First stop band of a dielectric stack of three layers

An infinite stack of period 1 has thicknesses d = 0.4, 0.3 and 0.3 and permittivities ε = 9, 1 and 12. Let ν be the period over the vacuum wavelength, and λ = (2πν)². At normal incidence −(p u′)′ = λ w u, with p = 1 and w = ε. Bound the edges ν₁ and ν₂ of the first gap.

Bounds are rounded outwards (lower ones down, upper ones up). Percentages come from the printed numbers, and those after “at least” are rounded down.

The edges are the two lowest antiperiodic eigenvalues λⱼ = 1/xⱼ, and by Hadamard's theorem the period's transfer matrix has (2 + tr T)/4 = Π(1 − λxⱼ). A layer with r = d/p, m = wd and φ² = λrm multiplies (u, pu′) by [[cos φ, r sin φ/φ], [−λm sin φ/φ, cos φ]]. The running product T is a power series with exact rational coefficients, shown here cut short and rounded:

through layer | r | m | T₁₁ | T₁₂ | T₂₁ | T₂₂
1 | 0.4 | 3.6 | 1 − 0.72λ + 0.0864λ² | 0.4 − 0.096λ | −3.6λ + 0.864λ² | 1 − 0.72λ + 0.0864λ²
2 | 0.3 | 0.3 | 1 − 1.845λ + 0.39454λ² | 0.7 − 0.3345λ | −3.9λ + 1.2465λ² | 1 − 0.885λ + 0.14974λ²
3 | 0.3 | 3.6 | 1 − 3.555λ + 2.0240λ² | 1 − 1.032λ | −7.5λ + 10.643λ² | 1 − 3.945λ + 2.3340λ²

The full, unrounded product has
(2 + tr T)/4 ≈ 1 − 1.875 λ + 1.0895063 λ² − 0.24428250 λ³ + 0.028805129 λ⁴ − 0.0020920026 λ⁵ + …

The xⱼ are the Green's operator's eigenvalues, all positive, and Newton's identities give its traces sₙ = Σ xⱼⁿ:
s₁ = Σr Σm/4 = 1×7.5/4 = 1.875
s₂ ≈ 1.875 s₁ − 1.0895063 × 2 ≈ 1.3366124
s₃ ≈ 1.875 s₂ − 1.0895063 s₁ + 0.24428250 × 3 ≈ 1.1961714
s₄ ≈ 1.875 s₃ − 1.0895063 s₂ + 0.24428250 s₁ − 0.028805129 × 4 ≈ 1.1293829
s₅ ≈ 1.875 s₄ − 1.0895063 s₃ + 0.24428250 s₂ − 0.028805129 s₁ + 0.0020920026 × 5 ≈ 1.0973181

Since x₁ ≤ s₁, ν₁ ≥ 0.116 (Lyapunov, Krein). The ratio sₙ/sₙ₋₁ bounds x₁ from below, being a weighted mean of the xⱼ. Likewise the roots of (s₃ − xs₂)(s₅ − xs₄) = (s₄ − xs₃)² are Ritz values, and bound x₁ and x₂ from below. From these s₂ to s₅, x² − 1.470423x + 0.4709634 ≈ 0, so x₁ ≥ 0.99897 and x₂ ≥ 0.471. Each leaves less of s₅ for the other: x₁⁵ + x₂⁵ ≤ s₅, with x₂ ≤ x₁, gives x₁ ≤ 1.01441 and x₂ ≤ 0.635. The exact traces confirm all four. Without rounding, in terms of ν = 1/(2π√x), and ending at other traces, against a true gap of about 0.05593 (uncertified, from the roots of 2 + tr T):

last trace | ν₁ | ν₂ | share of the gap proved
1 | ≥ 0.116 | ≥ 0.164 | none
2 | [0.148, 0.189] | ≥ 0.176 | none
3 | [0.154, 0.169] | ≥ 0.179 | 17.9%
4 | [0.1567, 0.1628] | [0.185, 0.375] | 39.7%
5 | [0.1580, 0.1593] | [0.199, 0.232] | 71.0%
6 | [0.15839, 0.15852] | [0.2109, 0.2168] | 93.7%
7 | [0.158430, 0.158441] | [0.21378, 0.21472] | 98.9%
8 | [0.1584341, 0.1584351] | [0.21427, 0.21442] | 99.8%
9 | [0.1584344, 0.1584346] | [0.214348, 0.214373] | 99.97%

Nine traces take 24 ms and forbid 0.1584346 < ν < 0.214348, a band 30% as wide as its central frequency. By their upper bounds, the two edges supply at least 53% and 29% of s₁, and 85% and 13% of s₃. The travel time is Σ√(rm) ≈ 1.20 + 0.300 + 1.04, so Bragg's condition gives ν ≈ 0.197, inside the gap.